What the relaxed density matrices get wrong

Example 1: BeN at 1.60 Å (quartet), in 6-31G

BeN, with its nuclei 1.60 Å apart along z. We keep 7 electrons in 16 localized ROHF/6-31G orbitals of the quartet, and freeze 4 core electrons. Filled in Hartree–Fock: 1 = σ(Be–N), 2 = sp(N). Half filled: 3 = sp(Be), 4 = px(N), 5 = py(N). Empty: 6 = px(Be), 7 = py(Be), 8 = σ*(Be–N). Outer (empty, and beyond the valence shells): 9–12 = s, px, py, pz on Be; 13–16 = s, px, py, pz on N.

H is the Hamiltonian in these orbitals, defined by its integrals rounded to doubles, and E₀ is its lowest quartet energy, in this finite basis and not the continuum. Energies are in millihartree, measured from the Hartree–Fock energy, rounded to −68.96757 hartree. Hartree–Fock means the solution that our iterations reach, which need not be the lowest. Bounds are proved, rounding errors included, and other numbers are only computed. The bounds are rounded outwards, and the windows between them come from the printed numbers. A solve can stop short of its optimum, usually by under 0.1 millihartree, so two solves of the same program can differ slightly.

A lower bound L comes from a semidefinite program that writes H − L as a sum of squares, plus terms that vanish at this electron number and spin. The P, Q and G conditions supply the squares O†O in which O is a sum of terms a_p a_q (P), of terms a†_p a†_q (Q), or of terms a†_p a_q and a constant (G). The T2′ condition supplies (C + u)†(C + u) + (C + v)(C + v)†, whose three-body parts cancel. Here C is a sum of cubic terms a†_p a_q a_r, and u and v are sums of single annihilators. We take the state with S_z = S, and use the terms of T2′ that change S_z by ½. The dual program minimizes the energy over one- and two-electron density matrices that give the vanishing terms a zero mean and no allowed square a negative one. No real state need have these relaxed density matrices. A square's mean is a quadratic form in its coefficients, so each condition says that this form's matrix has no negative eigenvalue. To write it, we normal-order the terms with respect to Hartree–Fock, and count distinct products of spin-orbital operators as orthonormal.

An upper bound comes from a trial state, for which we try two or more choices of orbitals and starting point, suggested by a rough solve with T2′, and keep the most promising. Apart from the bound, we compute the state's second-order perturbation correction, from a random sample of its terms if there are too many to sum. After the rough solve, each solve starts near the trial state's density matrices or from an earlier solution, so a relaxed value that hardly affects the lower bound can stay too close to the trial state's.

A selected-CI trial state of about 56,000 determinants in natural orbitals gives E₀ ≤ −83.5, and second-order perturbation theory would lower its energy by less than 0.01. In the tables of lower bounds, each row adds its own conditions to P, Q and G. Some rows restrict the index triples pqr of C, but not u and v. Occupied means filled or half filled in Hartree–Fock, and outer orbitals are the empty ones beyond the valence shells. Before the bound comes the lowest eigenvalue of the added matrix at the relaxed density matrices of P, Q and G, in thousandths. A negative eigenvalue is a violation, and any above −0.05 is shown as 0.
conditions | T2′ triples | lowest eigenvalue | E₀ ≥ | window
(a) P, Q and G alone | 0 | – | −97.2 | 13.7
(b) T2′ with at most one outer index | 2048 | −14.8 | −85.9 | 2.4
(c) T2′ in full | 4096 | −17.2 | −84.0 | 0.5

To see how each relaxation gets below the truth, we compare its density matrices with the trial state's, which are themselves only approximate. Write H as its Hartree–Fock energy plus the Fock operator and the repulsion, both normal-ordered with respect to Hartree–Fock. The class (pq|rs) holds the repulsion's terms that move one electron from q to p and another from s to r, and their adjoints, where f is a filled spin orbital and e an empty one. These are their means.
part of H | trial state | (a) | (b) | (c)
Fock operator | 116.8 | 179.8 | 128.8 | 119.9
(fe|fe), double excitations | −156.5 | −178.9 | −160.9 | −157.4
(fe|ef), exchange between a hole and a particle | 30.3 | 39.7 | 32.1 | 30.5
(ff|ee), attraction between a hole and a particle | −118.7 | −247.4 | −138.4 | −123.5
(ff|ff), scattering of two holes | 29.9 | 70.3 | 35.8 | 31.2
(ee|ee), scattering of two particles | 27.5 | 65.2 | 32.7 | 28.7
(ff|fe), a hole making a particle–hole pair | −9.4 | −15.1 | −11.4 | −9.9
(ee|fe), a particle making a particle–hole pair | −3.4 | −10.7 | −4.5 | −3.6
total, before rounding | −83.5 | −97.1 | −85.9 | −84.0

The Fock operator charges for moving electrons. These are the changes in occupation from Hartree–Fock, in thousandths, for some of the orbitals.
orbital | trial state | (a) | (b) | (c)
1 σ(Be–N) | −39 | −62 | −43 | −40
2 sp(N) | −38 | −89 | −45 | −39
3 sp(Be) | −4.3 | −8.0 | −6.5 | −4.6
4 px(N) | −9 | 12 | −8 | −9
6 px(Be) | 21 | 30 | 23 | 22
8 σ*(Be–N) | 23 | 29 | 24 | 23
9 outer s(Be) | 3.1 | 4.1 | 3.8 | 3.1
10 outer px(Be) | 0.6 | 1.1 | 0.9 | 0.7
13 outer s(N) | 6.4 | 7.7 | 6.9 | 6.4
14 outer px(N) | 5.4 | 7.0 | 5.9 | 5.5

Next we sort the amplitudes ⟨a†_a↑ a†_b↓ a_j↓ a_i↑⟩ of the double excitations by their size in the trial state. The entries are the sums of their squares, in thousandths.
size (leaving out those under 0.0003) | number | trial state | (a) | (b) | (c)
over 0.03 | 10 | 15.1 | 19.1 | 16.0 | 15.3
0.01 to 0.03 | 56 | 18.5 | 26.8 | 19.9 | 18.8
0.003 to 0.01 | 180 | 6.96 | 11.4 | 7.56 | 7.05
0.001 to 0.003 | 127 | 0.50 | 1.4 | 0.58 | 0.51
0.0003 to 0.001 | 66 | 0.025 | 0.32 | 0.034 | 0.025

Last, in each class, some of the single means that P, Q and G get most wrong. Each is of a†_p↑ a†_r↓ a_s↓ a_q↑, normal-ordered and in thousandths, and comes after its coefficient (pq|rs) in H.

Double excitations:
p,q,r,s | (pq|rs) | trial state | (a) | (b) | (c)
1,6,2,4: σ(Be–N), px(Be), sp(N), px(N) | −11 | 5.5 | 17.4 | 5.9 | 5.8
2,7,1,5: sp(N), py(Be), σ(Be–N), py(N) | −23 | 19.3 | 36.7 | 20.3 | 19.8
3,6,1,4: sp(Be), px(Be), σ(Be–N), px(N) | 16 | −40.6 | −52.6 | −42.6 | −41.2
3,8,2,3: sp(Be), σ*(Be–N), sp(N), sp(Be) | 6 | −27.3 | −39.0 | −30.4 | −28.2
7,3,5,1: py(Be), sp(Be), py(N), σ(Be–N) | 16 | −40.6 | −52.6 | −42.6 | −41.2

Exchange between a hole and a particle:
p,q,r,s | (pq|rs) | trial state | (a) | (b) | (c)
2,6,4,2: sp(N), px(Be), px(N), sp(N) | −30 | 0.1 | 2.4 | 0.3 | 0.2
2,7,5,1: sp(N), py(Be), py(N), σ(Be–N) | −23 | −0.5 | −2.2 | −0.5 | −0.4
5,7,3,1: py(N), py(Be), sp(Be), σ(Be–N) | 18 | 4.4 | 5.5 | 4.8 | 4.4
7,5,2,3: py(Be), py(N), sp(N), sp(Be) | −14 | −5.5 | −7.5 | −6.2 | −5.6

Attraction between a hole and a particle:
p,q,r,s | (pq|rs) | trial state | (a) | (b) | (c)
6,6,1,1: px(Be), px(Be), σ(Be–N), σ(Be–N) | 351 | −6.4 | −12.7 | −7.1 | −6.7
7,7,2,2: py(Be), py(Be), sp(N), sp(N) | 275 | −5.3 | −11.2 | −6.3 | −5.5

Scattering of two holes:
p,q,r,s | (pq|rs) | trial state | (a) | (b) | (c)
2,2,1,1: sp(N), sp(N), σ(Be–N), σ(Be–N) | 491 | 2.3 | 8.3 | 3.3 | 2.5
3,3,1,1: sp(Be), sp(Be), σ(Be–N), σ(Be–N) | 284 | 8.5 | 17.5 | 10.3 | 9.0
3,3,2,2: sp(Be), sp(Be), sp(N), sp(N) | 208 | 6.3 | 16.3 | 9.6 | 7.0

Scattering of two particles:
p,q,r,s | (pq|rs) | trial state | (a) | (b) | (c)
6,7,4,5: px(Be), py(Be), px(N), py(N) | 7 | 3.6 | 6.0 | 3.9 | 3.7
7,7,5,5: py(Be), py(Be), py(N), py(N) | 309 | 3.6 | 8.6 | 4.2 | 3.7

A hole making a particle–hole pair:
p,q,r,s | (pq|rs) | trial state | (a) | (b) | (c)
3,8,1,1: sp(Be), σ*(Be–N), σ(Be–N), σ(Be–N) | 63 | −2.6 | −7.4 | −3.0 | −2.7
5,7,1,2: py(N), py(Be), σ(Be–N), sp(N) | −18 | −2.3 | 5.6 | −2.2 | −2.2
8,3,2,1: σ*(Be–N), sp(Be), sp(N), σ(Be–N) | 3 | 2.2 | 9.3 | 2.6 | 2.2
12,2,2,2: outer pz(Be), sp(N), sp(N), sp(N) | −70 | 1.3 | 5.7 | 1.6 | 1.4

A particle making a particle–hole pair:
p,q,r,s | (pq|rs) | trial state | (a) | (b) | (c)
3,6,4,3: sp(Be), px(Be), px(N), sp(Be) | 10 | 0.0 | −4.2 | −0.4 | −0.1
4,6,4,4: px(N), px(Be), px(N), px(N) | −112 | 0.0 | 3.3 | 0.2 | 0.0

With P, Q and G alone, 13 of the 22 errors here that have a nonzero coefficient lower the energy. Over whole classes, that relaxation's errors are 63.0 in the Fock operator, −22.4 in the double excitations, 9.4 in the exchange, −128.7 + 40.4 + 37.7 = −50.6 in the attraction and scattering together, and −5.7 − 7.3 = −13.0 in the last two classes.

Example 2: nitrogen difluoride with its F1–N and N–F3 bonds stretched to 1.55 Å, in 6-31G

The definitions and methods carry over from above, with every symbol now referring to this example.

Nitrogen difluoride (F₂N, SMILES F[N]F, with its heavy atoms numbered from the left), with its F1–N and N–F3 bonds stretched from 1.33 to 1.55 Å. Its nuclei are fixed at these points, in Å:
F1 0 −1.227 0.265
N 0 0 −0.682
F3 0 1.227 0.265
We keep 19 electrons in 24 localized ROHF/6-31G orbitals of the doublet, and freeze 6 core electrons. Filled in Hartree–Fock: 1 = s(F1), 2 = px(F1), 3 = p(F1), 4 = σ(F1–N), 5 = s(N), 6 = σ(N–F3), 7 = s(F3), 8 = px(F3), 9 = p(F3). Half filled: 10 = px(N). Empty: 11 = σ*(F1–N), 12 = σ*(N–F3). Outer (empty, and beyond the valence shells): 13–16 = s, px, py, pz on F1; 17–20 = s, px, py, pz on N; 21–24 = s, px, py, pz on F3.

H is the Hamiltonian in these orbitals, defined by its integrals rounded to doubles, and E₀ is its lowest doublet energy, in this finite basis and not the continuum. Energies are in millihartree, measured from the Hartree–Fock energy, rounded to −253.03933 hartree.

The T1 condition supplies C†C + CC† with C a sum of terms a_p a_q a_r. We take the state with S_z = S, and call cubic terms doublet or quartet as they change S_z by ½ or 3/2. The quartet part of T2′ has no u or v, so it is plain T2.

A selected-CI trial state of about 2 million determinants in localized orbitals gives E₀ ≤ −399.0, and second-order perturbation theory would lower its energy by 2.4. In the tables of lower bounds, each row adds its own conditions to P, Q and G. T2′ there means its doublet part.
conditions | T2′ triples | lowest eigenvalue | E₀ ≥ | window
(a) P, Q and G alone | 0 | – | −483.7 | 84.7
(b) T2 quartet | – | −12.0 | −463.0 | 64.0
(c) T2′ with p occupied | 5760 | −33.6 | −450.2 | 51.2
(d) T2′ in full | 13824 | −38.9 | −405.0 | 6.0

part of H | trial state | (a) | (b) | (c) | (d)
Fock operator | 469.4 | 660.7 | 638.0 | 630.0 | 500.9
(fe|fe), double excitations | −751.4 | −906.5 | −869.0 | −835.0 | −765.2
(fe|ef), exchange between a hole and a particle | 196.6 | 256.2 | 241.6 | 238.6 | 202.7
(ff|ee), attraction between a hole and a particle | −520.9 | −1139.0 | −1028.9 | −840.6 | −562.4
(ff|ff), scattering of two holes | 141.3 | 382.7 | 326.2 | 241.3 | 150.8
(ee|ee), scattering of two particles | 137.0 | 381.6 | 338.7 | 247.5 | 148.1
(ff|fe), a hole making a particle–hole pair | −35.9 | −58.0 | −45.6 | −54.0 | −40.3
(ee|fe), a particle making a particle–hole pair | −35.1 | −61.3 | −64.0 | −77.9 | −39.8
total, before rounding | −399.0 | −483.6 | −463.0 | −450.1 | −405.1
A total can fall slightly below its proved lower bound, as the relaxed density matrices aren't fully converged.

These are the changes in occupation from Hartree–Fock, in thousandths, for some of the orbitals.
orbital | trial state | (a) | (b) | (c) | (d)
1 s(F1) | −14 | −18 | −19 | −20 | −15
2 px(F1) | −35 | −56 | −55 | −52 | −39
3 p(F1) | −24 | −45 | −43 | −41 | −27
4 σ(F1–N) | −91 | −104 | −103 | −109 | −94
5 s(N) | −38 | −67 | −61 | −62 | −42
6 σ(N–F3) | −91 | −104 | −103 | −109 | −94
10 px(N) | 31 | 44 | 46 | 52 | 36
11 σ*(F1–N) | 109 | 157 | 153 | 157 | 117
12 σ*(N–F3) | 109 | 157 | 153 | 157 | 117
13 outer s(F1) | 8 | 12 | 11 | 10 | 8
14 outer px(F1) | 14 | 17 | 17 | 16 | 15
17 outer s(N) | 9 | 14 | 13 | 11 | 9
18 outer px(N) | 10 | 14 | 14 | 13 | 11

Next we sort the amplitudes ⟨a†_a↑ a†_b↓ a_j↓ a_i↑⟩ of the double excitations by their size in the trial state.
size (leaving out those under 0.0003) | number | trial state | (a) | (b) | (c) | (d)
over 0.03 | 16 | 69.7 | 91.0 | 85.0 | 77.9 | 70.3
0.01 to 0.03 | 150 | 44.3 | 74.9 | 68.6 | 59.6 | 46.6
0.003 to 0.01 | 435 | 13.5 | 37.0 | 28.9 | 24.7 | 14.8
0.001 to 0.003 | 1080 | 3.31 | 15.8 | 10.7 | 7.28 | 3.84
0.0003 to 0.001 | 1792 | 0.62 | 7.5 | 4.2 | 2.4 | 0.81

Last, in each class, some of the single means that P, Q and G get most wrong.

Double excitations:
p,q,r,s | (pq|rs) | trial state | (a) | (b) | (c) | (d)
3,12,9,11: p(F1), σ*(N–F3), p(F3), σ*(F1–N) | −4 | 8.7 | 22.5 | 16.7 | 16.5 | 10.4
4,12,6,11: σ(F1–N), σ*(N–F3), σ(N–F3), σ*(F1–N) | −10 | 13.6 | 32.7 | 22.4 | 16.6 | 14.5
5,12,5,12: s(N), σ*(N–F3), s(N), σ*(N–F3) | 78 | −51.4 | −79.8 | −71.8 | −63.4 | −53.1
5,11,6,11: s(N), σ*(F1–N), σ(N–F3), σ*(F1–N) | 11 | −2.9 | −17.5 | −10.1 | −2.5 | −2.9
6,12,8,10: σ(N–F3), σ*(N–F3), px(F3), px(N) | 63 | −58.8 | −80.2 | −76.5 | −66.8 | −60.8
9,11,6,12: p(F3), σ*(F1–N), σ(N–F3), σ*(N–F3) | 39 | −26.2 | −45.5 | −42.0 | −36.9 | −27.9
10,12,2,12: px(N), σ*(N–F3), px(F1), σ*(N–F3) | 4 | −5.1 | −21.3 | −17.4 | −10.8 | −6.5
10,14,5,11: px(N), outer px(F1), s(N), σ*(F1–N) | −11 | 3.7 | 21.8 | 16.0 | 11.9 | 4.1
10,12,6,10: px(N), σ*(N–F3), σ(N–F3), px(N) | 20 | −44.1 | −60.1 | −54.1 | −48.5 | −45.4

Exchange between a hole and a particle:
p,q,r,s | (pq|rs) | trial state | (a) | (b) | (c) | (d)
3,12,10,2: p(F1), σ*(N–F3), px(N), px(F1) | 14 | 7.3 | 16.7 | 13.6 | 12.4 | 8.9
4,11,10,2: σ(F1–N), σ*(F1–N), px(N), px(F1) | −63 | −14.9 | −20.7 | −18.6 | −18.3 | −15.3
4,11,12,3: σ(F1–N), σ*(F1–N), σ*(N–F3), p(F1) | −39 | −6.7 | −12.2 | −9.6 | −10.2 | −7.1

Attraction between a hole and a particle:
p,q,r,s | (pq|rs) | trial state | (a) | (b) | (c) | (d)
5,5,10,10: s(N), s(N), px(N), px(N) | 687 | −2.3 | −18.7 | −13.5 | −8.3 | −3.4
10,10,10,10: px(N), px(N), px(N), px(N) | 728 | −7.2 | −26.5 | −22.4 | −22.7 | −9.5

Scattering of two holes:
p,q,r,s | (pq|rs) | trial state | (a) | (b) | (c) | (d)
5,5,5,5: s(N), s(N), s(N), s(N) | 763 | 8.8 | 22.6 | 17.9 | 14.8 | 9.4
10,10,2,2: px(N), px(N), px(F1), px(F1) | 338 | 0.9 | 11.6 | 5.7 | 6.2 | 1.6

Scattering of two particles:
p,q,r,s | (pq|rs) | trial state | (a) | (b) | (c) | (d)
12,12,10,10: σ*(N–F3), σ*(N–F3), px(N), px(N) | 568 | 9.6 | 25.0 | 28.7 | 18.4 | 10.7
12,12,11,11: σ*(N–F3), σ*(N–F3), σ*(F1–N), σ*(F1–N) | 490 | 6.2 | 19.8 | 22.1 | 11.6 | 7.0
12,12,12,12: σ*(N–F3), σ*(N–F3), σ*(N–F3), σ*(N–F3) | 663 | 35.0 | 43.5 | 43.2 | 39.3 | 35.7

A hole making a particle–hole pair:
p,q,r,s | (pq|rs) | trial state | (a) | (b) | (c) | (d)
4,11,2,2: σ(F1–N), σ*(F1–N), px(F1), px(F1) | 223 | −7.0 | −12.1 | −11.0 | −10.3 | −7.8
9,10,10,9: p(F3), px(N), px(N), p(F3) | 2 | 0.2 | 4.6 | 3.2 | 3.0 | 0.7

A particle making a particle–hole pair:
p,q,r,s | (pq|rs) | trial state | (a) | (b) | (c) | (d)
6,12,10,10: σ(N–F3), σ*(N–F3), px(N), px(N) | 150 | −7.3 | −14.0 | −12.8 | −12.6 | −8.7
10,12,10,12: px(N), σ*(N–F3), px(N), σ*(N–F3) | 30 | −1.1 | −6.0 | −4.6 | −5.9 | −1.6

With P, Q and G alone, 14 of the 23 errors here that have a nonzero coefficient lower the energy. Over whole classes, that relaxation's errors are 191.3 in the Fock operator, −155.1 in the double excitations, 59.6 in the exchange, −618.1 + 241.4 + 244.6 = −132.1 in the attraction and scattering together, and −22.1 − 26.2 = −48.3 in the last two classes.

Example 3: triplet cyanocarbene with its C2–C3 bond stretched to 1.50 Å, in 6-31G

The definitions and methods carry over from above, with every symbol now referring to this example.

Triplet cyanocarbene (C₂HN, SMILES N#C[CH], with its heavy atoms numbered from the left), with its C2–C3 bond stretched from 1.27 to 1.50 Å. Its nuclei are fixed at these points, in Å:
N 0 0 1.356
C2 0 0 0.158
C3 0 0 −1.342
H 0 0 −2.392
We keep 14 electrons in 26 localized ROHF/6-31G orbitals of the triplet, and freeze 6 core electrons. Filled in Hartree–Fock: 1 = sp(N), 2 = σ(N–C2), 3 = πx(N–C2), 4 = πy(N–C2), 5 = σ(C2–C3), 6 = σ(C3–H). Half filled: 7 = px(C3), 8 = py(C3). Empty: 9 = σ*(N–C2), 10 = πx*(N–C2), 11 = πy*(N–C2), 12 = σ*(C2–C3), 13 = σ*(C3–H). Outer (empty, and beyond the valence shells): 14–17 = s, px, py, pz on N; 18–21 = s, px, py, pz on C2; 22–25 = s, px, py, pz on C3; 26 = s on H.

H is the Hamiltonian in these orbitals, defined by its integrals rounded to doubles, and E₀ is its lowest triplet energy, in this finite basis and not the continuum. Energies are in millihartree, measured from the Hartree–Fock energy, rounded to −130.56326 hartree.

The T1 condition supplies C†C + CC† with C a sum of terms a_p a_q a_r. We take the state with S_z = S, and call cubic terms doublet or quartet as they change S_z by ½ or 3/2. The quartet part of T2′ has no u or v, so it is plain T2.

A selected-CI trial state of about 2 million determinants in localized orbitals gives E₀ ≤ −302.6, and second-order perturbation theory would lower its energy by 1.1. In the tables of lower bounds, each row adds its own conditions to P, Q and G. T2′ there means its doublet part.
conditions | T2′ triples | lowest eigenvalue | E₀ ≥ | window
(a) P, Q and G alone | 0 | – | −381.0 | 78.4
(b) T1 | – | −18.0 | −360.6 | 58.0
(c) T2 quartet | – | −16.4 | −361.7 | 59.1
(d) T2′ with p empty and q and r occupied, or the reverse | 3744 | −19.4 | −363.6 | 61.0
(e) T2′ in full | 17576 | −47.3 | −307.1 | 4.5

part of H | trial state | (a) | (b) | (c) | (d) | (e)
Fock operator | 355.3 | 509.6 | 480.2 | 498.1 | 509.2 | 376.3
(fe|fe), double excitations | −555.8 | −708.4 | −669.1 | −668.6 | −663.8 | −566.4
(fe|ef), exchange between a hole and a particle | 139.6 | 198.5 | 181.6 | 181.8 | 198.7 | 143.2
(ff|ee), attraction between a hole and a particle | −439.8 | −1027.2 | −868.2 | −918.1 | −986.5 | −469.6
(ff|ff), scattering of two holes | 110.1 | 348.3 | 287.1 | 294.2 | 329.4 | 117.7
(ee|ee), scattering of two particles | 117.1 | 359.7 | 283.2 | 307.0 | 339.3 | 125.1
(ff|fe), a hole making a particle–hole pair | −2.1 | −15.6 | −17.6 | −12.6 | −27.5 | −4.2
(ee|fe), a particle making a particle–hole pair | −27.1 | −45.8 | −37.6 | −43.7 | −62.5 | −29.2
total, before rounding | −302.7 | −381.0 | −360.4 | −361.8 | −363.6 | −307.1
A total can fall slightly below its proved lower bound, as the relaxed density matrices aren't fully converged.

These are the changes in occupation from Hartree–Fock, in thousandths, for some of the orbitals.
orbital | trial state | (a) | (b) | (c) | (d) | (e)
1 sp(N) | −28 | −61 | −52 | −56 | −67 | −31
2 σ(N–C2) | −23 | −31 | −30 | −31 | −32 | −25
3 πx(N–C2) | −99 | −133 | −129 | −132 | −137 | −104
5 σ(C2–C3) | −42 | −53 | −51 | −54 | −53 | −44
6 σ(C3–H) | −34 | −44 | −41 | −43 | −42 | −36
7 px(C3) | 0 | 3 | 1 | 4 | 12 | 0
9 σ*(N–C2) | 24 | 33 | 31 | 32 | 32 | 25
10 πx*(N–C2) | 88 | 112 | 110 | 113 | 115 | 93
12 σ*(C2–C3) | 40 | 57 | 54 | 56 | 58 | 43
13 σ*(C3–H) | 27 | 39 | 36 | 37 | 37 | 28
14 outer s(N) | 7.1 | 10.0 | 9.4 | 9.5 | 9.4 | 7.5
15 outer px(N) | 5.6 | 8.8 | 8.1 | 8.1 | 8.2 | 6.0
18 outer s(C2) | 3.6 | 7.7 | 7.2 | 7.1 | 6.7 | 4.0
19 outer px(C2) | 4.5 | 7.2 | 7.0 | 6.7 | 6.6 | 4.9
26 outer s(H) | 2.4 | 4.1 | 4.5 | 4.0 | 3.9 | 2.5

Next we sort the amplitudes ⟨a†_a↑ a†_b↓ a_j↓ a_i↑⟩ of the double excitations by their size in the trial state.
size (leaving out those under 0.0003) | number | trial state | (a) | (b) | (c) | (d) | (e)
over 0.03 | 27 | 87.8 | 131 | 120 | 120 | 116 | 90.0
0.01 to 0.03 | 103 | 28.1 | 55.1 | 44.3 | 46.6 | 44.6 | 29.3
0.003 to 0.01 | 562 | 17.2 | 57.1 | 40.7 | 40.8 | 40.2 | 18.6
0.001 to 0.003 | 940 | 3.26 | 18.3 | 12.3 | 11.6 | 10.6 | 3.76
0.0003 to 0.001 | 1302 | 0.50 | 5.6 | 3.1 | 2.8 | 2.4 | 0.61

Last, in each class, some of the single means that P, Q and G get most wrong.

Double excitations:
p,q,r,s | (pq|rs) | trial state | (a) | (b) | (c) | (d) | (e)
1,11,1,11: sp(N), πy*(N–C2), sp(N), πy*(N–C2) | 55 | −34.3 | −59.4 | −46.1 | −53.5 | −54.2 | −35.3
6,10,5,7: σ(C3–H), πx*(N–C2), σ(C2–C3), px(C3) | 10 | −7.6 | −36.7 | −23.5 | −22.1 | −33.5 | −8.2
7,10,3,7: px(C3), πx*(N–C2), πx(N–C2), px(C3) | 32 | −76.1 | −99.6 | −93.5 | −96.4 | −90.8 | −77.5
7,10,4,8: px(C3), πx*(N–C2), πy(N–C2), py(C3) | 28 | −44.2 | −77.6 | −80.3 | −71.0 | −58.7 | −46.7
8,10,3,8: py(C3), πx*(N–C2), πx(N–C2), py(C3) | 2 | −25.8 | −1.6 | −12.4 | −6.3 | −16.8 | −25.6

Exchange between a hole and a particle:
p,q,r,s | (pq|rs) | trial state | (a) | (b) | (c) | (d) | (e)
5,12,7,3: σ(C2–C3), σ*(C2–C3), px(C3), πx(N–C2) | −22 | −8.1 | −13.4 | −12.3 | −12.0 | −13.9 | −8.6
8,11,7,3: py(C3), πy*(N–C2), px(C3), πx(N–C2) | 28 | 3.2 | 9.1 | 3.9 | 5.7 | 11.3 | 3.0
8,11,12,5: py(C3), πy*(N–C2), σ*(C2–C3), σ(C2–C3) | −44 | −7.0 | −12.9 | −10.9 | −11.1 | −13.6 | −7.3

Attraction between a hole and a particle:
p,q,r,s | (pq|rs) | trial state | (a) | (b) | (c) | (d) | (e)
11,11,1,1: πy*(N–C2), πy*(N–C2), sp(N), sp(N) | 476 | −3.6 | −20.8 | −14.5 | −17.0 | −19.8 | −4.1
11,11,3,3: πy*(N–C2), πy*(N–C2), πx(N–C2), πx(N–C2) | 466 | −12.4 | −26.7 | −25.4 | −25.3 | −24.4 | −13.0
11,11,4,4: πy*(N–C2), πy*(N–C2), πy(N–C2), πy(N–C2) | 502 | −28.5 | −43.2 | −39.5 | −46.8 | −43.6 | −30.7

Scattering of two holes:
p,q,r,s | (pq|rs) | trial state | (a) | (b) | (c) | (d) | (e)
3,3,1,1: πx(N–C2), πx(N–C2), sp(N), sp(N) | 466 | 2.4 | 13.0 | 8.2 | 9.7 | 13.5 | 2.6
7,7,1,1: px(C3), px(C3), sp(N), sp(N) | 205 | 0.9 | 17.3 | 10.7 | 13.1 | 15.5 | 1.4
7,7,3,3: px(C3), px(C3), πx(N–C2), πx(N–C2) | 268 | 8.7 | 23.5 | 21.9 | 23.8 | 23.9 | 10.0
8,8,3,3: py(C3), py(C3), πx(N–C2), πx(N–C2) | 261 | 4.9 | 19.8 | 17.2 | 20.0 | 15.0 | 6.0

Scattering of two particles:
p,q,r,s | (pq|rs) | trial state | (a) | (b) | (c) | (d) | (e)
10,10,10,10: πx*(N–C2), πx*(N–C2), πx*(N–C2), πx*(N–C2) | 529 | 17.9 | 27.1 | 23.3 | 24.7 | 25.7 | 18.5
11,11,7,7: πy*(N–C2), πy*(N–C2), px(C3), px(C3) | 289 | 5.2 | 19.2 | 16.3 | 20.4 | 18.2 | 6.2
11,11,8,8: πy*(N–C2), πy*(N–C2), py(C3), py(C3) | 299 | 9.9 | 26.4 | 21.0 | 23.1 | 27.3 | 11.1

A hole making a particle–hole pair:
p,q,r,s | (pq|rs) | trial state | (a) | (b) | (c) | (d) | (e)
1,11,2,4: sp(N), πy*(N–C2), σ(N–C2), πy(N–C2) | 37 | −0.4 | −6.2 | −3.6 | −4.1 | −7.1 | −0.5
7,10,3,3: px(C3), πx*(N–C2), πx(N–C2), πx(N–C2) | −60 | 7.9 | 14.0 | 14.7 | 13.6 | 15.6 | 8.6
8,11,3,3: py(C3), πy*(N–C2), πx(N–C2), πx(N–C2) | −52 | 5.7 | 12.4 | 13.5 | 10.8 | 11.1 | 6.3

A particle making a particle–hole pair:
p,q,r,s | (pq|rs) | trial state | (a) | (b) | (c) | (d) | (e)
7,10,8,8: px(C3), πx*(N–C2), py(C3), py(C3) | 65 | −3.9 | −9.9 | −10.7 | −9.3 | −9.4 | −4.5
8,11,8,8: py(C3), πy*(N–C2), py(C3), py(C3) | 77 | −6.0 | −11.3 | −11.5 | −12.5 | −12.3 | −6.7

With P, Q and G alone, 12 of the 23 errors here that have a nonzero coefficient lower the energy. Over whole classes, that relaxation's errors are 154.3 in the Fock operator, −152.6 in the double excitations, 58.9 in the exchange, −587.4 + 238.2 + 242.6 = −106.6 in the attraction and scattering together, and −13.5 − 18.7 = −32.2 in the last two classes.